Which excitation classes a density-matrix bound needs: trans-difluorodiazene (FNNF), (8e, 8o)

The model geometry is planar C2h, with these bond lengths in Å: N1–F1, N2–F2 1.35; N1–N2 1.22. Angle: F1–N1–N2 107°. Dihedral: F1–N1–N2–F2 180°. H is the Coulomb Hamiltonian of 8 electrons in the 8 natural orbitals of a ¹Ag CASSCF/def2-SVP solution, with 12 inner orbitals (5 ag, 1 bg, 1 au, 5 bu) kept full. This finite model is defined by its integrals in double precision, and its lower bounds say nothing about the continuum.

Orbitals (C2h labels; main atomic weights):
1 (ag): σ(N1–N2); N 2p 91%
2 (bu): σ(N–F); F 2p 56%, N 2p 40%
3 (ag): σ(N–F); F 2p 69%, N 2p 29%
4 (au): π(N1–N2); N 2p 98%
5 (bg): π*(N1–N2); N 2p 95%
6 (bu): σ*(N–F); F 2p 38%, N 2p 35%
7 (ag): mixed; N 2p 58%, F 2p 25%
8 (bu): σ*(N1–N2); N 2p 70%, N 2s 25%

The determinant Φ with occupations |22220000⟩ lies at −307.3209 hartree. E is H's lowest singlet eigenvalue, in millihartree (mEh) from there, and −E will be called the correlation energy. If operators are sorted by whether each index is filled or empty in Φ, which classes tighten the lower bound?

Energy bounds are rounded outwards (lower ones down, upper ones up). The gaps and percentages that follow come from the printed numbers.

⟨H⟩ is linear in the one- and two-electron density matrices (the moments), so its minimum under conditions that every state obeys is a lower bound, here certified in interval arithmetic. The minimizing moments are called the optimum. With annihilators a, occupations n = a†a and their total N, ⟨B†B⟩ ≥ 0 for any linear combination B of monomials aa (D), a†a† (Q) or a†a (G). For aaa (T1) or a†aa (T2), the three-electron terms cancel in ⟨B†B + BB†⟩ ≥ 0. The moments are spin-invariant, and obey the sum rules ⟨X(N − 8)⟩ = ⟨XS_z⟩ = 0 for X = 1 or a†a.

Full CI (480 ¹Ag functions) gives a state Ψ with the leading weights |22220000⟩ 0.908, |22202000⟩ 0.032, |21120110⟩ 0.016, |12211001⟩ 0.010, |22020200⟩ 0.0082, |20220200⟩ 0.0047 and occupations 1.977, 1.962, 1.955, 1.916, 0.083, 0.048, 0.035, 0.023. Ψ proves E ≤ −164.597 and is numerically exact, so a lower bound's gap to that is its own slack. DQG gives E ≥ −178.31 in 0.2 s, a gap of 13.713 mEh, or 8.3% of the correlation energy.

Write o for an annihilator on the filled orbitals 1, 2, 3 and 4, and v for one on the empty 5, 6, 7 and 8. The column Φ has ⟨B†B⟩, or ⟨B†B + BB†⟩, in Φ for a monomial B on distinct spin orbitals. Moments are uncertified. Barring one class of monomials from the B of DQG gives:
class | monomials | Φ | E ≥ without it | factor on the gap
oo (D) | C(8,2) = 28 | 1 | −184.42 | ×1.45
ov (D) | 8×8 = 64 | 0 | −180.39 | ×1.15
vv (D) | C(8,2) = 28 | 0 | −184.7 | ×1.47
o†o† (Q) | C(8,2) = 28 | 0 | −181.58 | ×1.24
o†v† (Q) | 8×8 = 64 | 0 | −178.85 | ×1.04
v†v† (Q) | C(8,2) = 28 | 1 | −181.60 | ×1.24
o†o (G) | 8×8 = 64 | 0 | −296.1 | ×9.59
o†v (G) | 8×8 = 64 | 0 | −747 | ×42.5
v†o (G) | 8×8 = 64 | 1 | −681 | ×37.7
v†v (G) | 8×8 = 64 | 0 | −374 | ×15.3

Without vv, the optimum violates D, for example on orbitals 4 [π(N1–N2)], 5 [π*(N1–N2)] and 6 [σ*(N–F)]. Take B₁ = a₄↓a₄↑, B₂ = a₅↓a₅↑ and B₃ = a₆↓a₆↑.
rounded mean of | Ψ | optimum
B₁†B₁ = n₄↑n₄↓ | 0.951 | 0.947
B₂†B₂ = n₅↑n₅↓ | 0.034 | 0.042
B₃†B₃ = n₆↑n₆↓ | 0.014 | 0.019
B₁†B₂ = a†₄↑a†₄↓a₅↓a₅↑ | −0.180 | −0.194
B₁†B₃ = a†₄↑a†₄↓a₆↓a₆↑ | −0.007 | −0.042
B₂†B₃ = a†₅↑a†₅↓a₆↓a₆↑ | 0.002 | −0.022
For B = B₁ + 3B₂ + 2B₃, the last column gives ⟨B†B⟩ = 0.947 + 9×0.042 + 4×0.019 − 6×0.194 − 4×0.042 − 12×0.022 = −0.195, against 0.229 in Ψ.

Without v†v†, the optimum violates Q, for example on orbitals 1 [σ(N1–N2)], 3 [σ(N–F)] and 6 [σ*(N–F)]. Take B₁ = a†₆↑a†₆↓, B₂ = a†₃↑a†₃↓ and B₃ = a†₁↑a†₁↓.
rounded mean of | Ψ | optimum
B₁†B₁ = (1−n₆↑)(1−n₆↓) = 1 − n₆↑ − n₆↓ + n₆↑n₆↓ | 0.966 | 0.967
B₂†B₂ = (1−n₃↑)(1−n₃↓) = 1 − n₃↑ − n₃↓ + n₃↑n₃↓ | 0.013 | 0.013
B₃†B₃ = (1−n₁↑)(1−n₁↓) = 1 − n₁↑ − n₁↓ + n₁↑n₁↓ | 0.005 | 0.006
B₁†B₂ = a₆↓a₆↑a†₃↑a†₃↓ = a†₃↑a†₃↓a₆↓a₆↑ | −0.092 | −0.105
B₁†B₃ = a₆↓a₆↑a†₁↑a†₁↓ = a†₁↑a†₁↓a₆↓a₆↑ | −0.012 | −0.066
B₂†B₃ = a₃↓a₃↑a†₁↑a†₁↓ = a†₁↑a†₁↓a₃↓a₃↑ | 0.001 | −0.005
For B = B₁ + 4B₂ + 4B₃, the last column gives ⟨B†B⟩ = 0.967 + 16×0.013 + 16×0.006 − 8×0.105 − 8×0.066 − 32×0.005 = −0.257, against 0.454 in Ψ.

Without o†v, the optimum violates G, for example on orbitals 1 [σ(N1–N2)], 4 [π(N1–N2)], 5 [π*(N1–N2)] and 8 [σ*(N1–N2)]. Take B₁ = a†₅↑a₄↑, B₂ = a†₄↓a₅↓ and B₃ = a†₁↑a₈↑.
rounded mean of | Ψ | optimum
B₁†B₁ = n₄↑(1−n₅↑) = n₄↑ − n₄↑n₅↑ | 0.957 | 0.901
B₂†B₂ = (1−n₄↓)n₅↓ = n₅↓ − n₄↓n₅↓ | 0.041 | 0.095
B₃†B₃ = (1−n₁↑)n₈↑ = n₈↑ − n₁↑n₈↑ | 0.010 | 0.093
B₁†B₂ = a†₄↑a₅↑a†₄↓a₅↓ = a†₄↑a†₄↓a₅↓a₅↑ | −0.180 | −0.294
B₁†B₃ = a†₄↑a₅↑a†₁↑a₈↑ = −a†₁↑a†₄↑a₈↑a₅↑ | 0.038 | 0.287
B₂†B₃ = a†₅↓a₄↓a†₁↑a₈↑ = −a†₁↑a†₅↓a₈↑a₄↓ | −0.010 | 0.001
For B = B₁ + 2B₂ − 2B₃, the last column gives ⟨B†B⟩ = 0.901 + 4×0.095 + 4×0.093 − 4×0.294 − 4×0.287 − 8×0.001 = −0.679, against 0.369 in Ψ.

Now add one three-index class to DQG. An eigenvalue is the least value of a condition's mean square over B with coefficients of norm 1, here at the DQG optimum (– if above −10⁻⁵).
class | monomials | Φ | eigenvalue | E ≥ | gap closed
ooo (T1) | C(8,3) = 56 | 1 | – | −178.31 | 0%
oov (T1) | C(8,2)×8 = 224 | 0 | −0.0058 | −172.86 | 40%
ovv (T1) | 8×C(8,2) = 224 | 0 | −0.0079 | −173.42 | 36%
vvv (T1) | C(8,3) = 56 | 1 | – | −178.31 | 0%
o†oo (T2) | 8×C(8,2) = 224 | 0 | −0.0029 | −178.17 | 1.0%
o†ov (T2) | 8×8×8 = 512 | 0 | −0.0061 | −173.93 | 32%
o†vv (T2) | 8×C(8,2) = 224 | 1 | – | −178.31 | 0%
v†oo (T2) | 8×C(8,2) = 224 | 1 | – | −178.31 | 0%
v†ov (T2) | 8×8×8 = 512 | 0 | −0.0054 | −173.68 | 34%
v†vv (T2) | 8×C(8,2) = 224 | 0 | −0.0020 | −178.14 | 1.2%

Within oov, the DQG optimum violates T1, for example on orbitals 2 [σ(N–F)], 4 [π(N1–N2)] and 5 [π*(N1–N2)]. Take B₁ = a₅↓a₄↑a₂↑ and B₂ = a₅↑a₄↑a₂↓ (braces are anticommutators).
rounded mean of | Ψ | DQG
{B₁†, B₁} = n₂↑n₄↑n₅↓ + (1−n₂↑)(1−n₄↑)(1−n₅↓) = 1 − n₂↑ − n₄↑ − n₅↓ + n₂↑n₄↑ + n₂↑n₅↓ + n₄↑n₅↓ | 0.0059 | 0.0032
{B₂†, B₂} = n₂↓n₄↑n₅↑ + (1−n₂↓)(1−n₄↑)(1−n₅↑) | 0.0013 | −0.0003
{B₁†, B₂} = [n₄↑ + (1−n₄↑)]a†₂↑a†₅↓a₅↑a₂↓ = a†₂↑a†₅↓a₅↑a₂↓ | 0.0004 | 0.0038
The last column's −0.0003 for B₂ is already impossible, and the cross term makes it worse. For B = B₁ − B₂, ⟨B†B + BB†⟩ = 0.0032 − 0.0003 − 2×0.0038 = −0.0047, against 0.0064 in Ψ. Alone, this 2×2 block gives E ≥ −178.29, closing 0.1% of the gap.

Two classes in the same B also bring their cross terms. The best six of the 21 pairs within T1 or T2:
pair | their separate shares | E ≥ | gap closed
o†ov with v†vv | 32% and 1.2% | −170.08 | 60%
o†oo with v†ov | 1.0% and 34% | −170.23 | 59%
oov with ovv | 40% and 36% | −170.86 | 54%
oov with vvv | 40% and 0% | −171.14 | 52%
o†ov with v†ov | 32% and 34% | −171.43 | 50%
ovv with ooo | 36% and 0% | −171.44 | 50%

Across o†ov and v†vv, the DQG optimum violates T2, for example on orbitals 2, 3 [σ(N–F)], 4 [π(N1–N2)], 5 [π*(N1–N2)], 6 [σ*(N–F)] and 7 [mixed]. Take B₁ = a†₅↓a₇↓a₆↑, B₂ = a†₄↓a₇↑a₃↓ and B₃ = a†₄↓a₆↑a₂↓, with {B₁†, B₂} = 0.
rounded mean of | Ψ | DQG
{B₁†, B₁} = (1−n₅↓)n₆↑n₇↓ + n₅↓(1−n₆↑)(1−n₇↓) = n₅↓ − n₅↓n₆↑ − n₅↓n₇↓ + n₆↑n₇↓ | 0.0482 | 0.0508
{B₂†, B₂} = n₃↓(1−n₄↓)n₇↑ + (1−n₃↓)n₄↓(1−n₇↑) | 0.0154 | 0.0184
{B₃†, B₃} = n₂↓(1−n₄↓)n₆↑ + (1−n₂↓)n₄↓(1−n₆↑) | 0.0100 | 0.0056
{B₁†, B₃} = −[n₆↑ + (1−n₆↑)]a†₄↓a†₇↓a₅↓a₂↓ = −a†₄↓a†₇↓a₅↓a₂↓ | −0.0095 | −0.0168
{B₂†, B₃} = [(1−n₄↓) + n₄↓]a†₃↓a†₇↑a₆↑a₂↓ = a†₃↓a†₇↑a₆↑a₂↓ | −0.0104 | −0.0105
For B = B₁ + B₂ + 2B₃, the last column gives ⟨B†B + BB†⟩ = 0.0508 + 0.0184 + 4×0.0056 − 4×0.0168 − 4×0.0105 = −0.0176, against 0.0240 in Ψ. Alone, this 3×3 block gives E ≥ −177.95, closing 2.6% of the gap.

Across o†oo and v†ov, the DQG optimum violates T2, for example on orbitals 2, 3 [σ(N–F)], 4 [π(N1–N2)], 5 [π*(N1–N2)] and 7 [mixed]. Take B₁ = a†₇↓a₅↓a₃↑, B₂ = a†₃↓a₄↓a₂↑ and B₃ = a†₂↓a₄↓a₃↑, with {B₁†, B₂} = 0.
rounded mean of | Ψ | DQG
{B₁†, B₁} = n₃↑n₅↓(1−n₇↓) + (1−n₃↑)(1−n₅↓)n₇↓ = n₇↓ + n₃↑n₅↓ − n₃↑n₇↓ − n₅↓n₇↓ | 0.0472 | 0.0507
{B₂†, B₂} = n₂↑(1−n₃↓)n₄↓ + (1−n₂↑)n₃↓(1−n₄↓) | 0.0144 | 0.0187
{B₃†, B₃} = (1−n₂↓)n₃↑n₄↓ + n₂↓(1−n₃↑)(1−n₄↓) | 0.0102 | 0.0055
{B₁†, B₃} = [n₃↑ + (1−n₃↑)]a†₂↓a†₅↓a₇↓a₄↓ = a†₂↓a†₅↓a₇↓a₄↓ | 0.0095 | 0.0168
{B₂†, B₃} = −[n₄↓ + (1−n₄↓)]a†₂↑a†₂↓a₃↓a₃↑ = −a†₂↑a†₂↓a₃↓a₃↑ | −0.0096 | −0.0103
For B = B₁ − B₂ − 2B₃, the last column gives ⟨B†B + BB†⟩ = 0.0507 + 0.0187 + 4×0.0055 − 4×0.0168 − 4×0.0103 = −0.0170, against 0.0260 in Ψ. Alone, this 3×3 block gives E ≥ −178.14, closing 1.2% of the gap.

From the best pair, classes are added according to the eigenvalue that they expose at the last optimum.
added | eigenvalue | spin-adapted operators | E ≥ | gap over −E | DQG gap closed | seconds
o†ov, v†vv | −0.0094 | 280 | −170.08 | 3.3% | 60% | 0.5
v†oo | −0.0066 | 368 | −168.11 | 2.1% | 74% | 0.5
v†ov | −0.0012 | 560 | −166.368 | 1.1% | 87% | 1.2
o†oo | −0.00047 | 648 | −165.604 | 0.61% | 93% | 1.6
o†vv | −0.00025 | 736 | −165.154 | 0.34% | 96% | 1.9
ooo, oov, ovv, vvv | not calculated | 960 | −165.153 | 0.34% | 96% | 2.4

With 29% of the operators, o†ov and v†vv bring 63% of what all of T1 and T2 bring.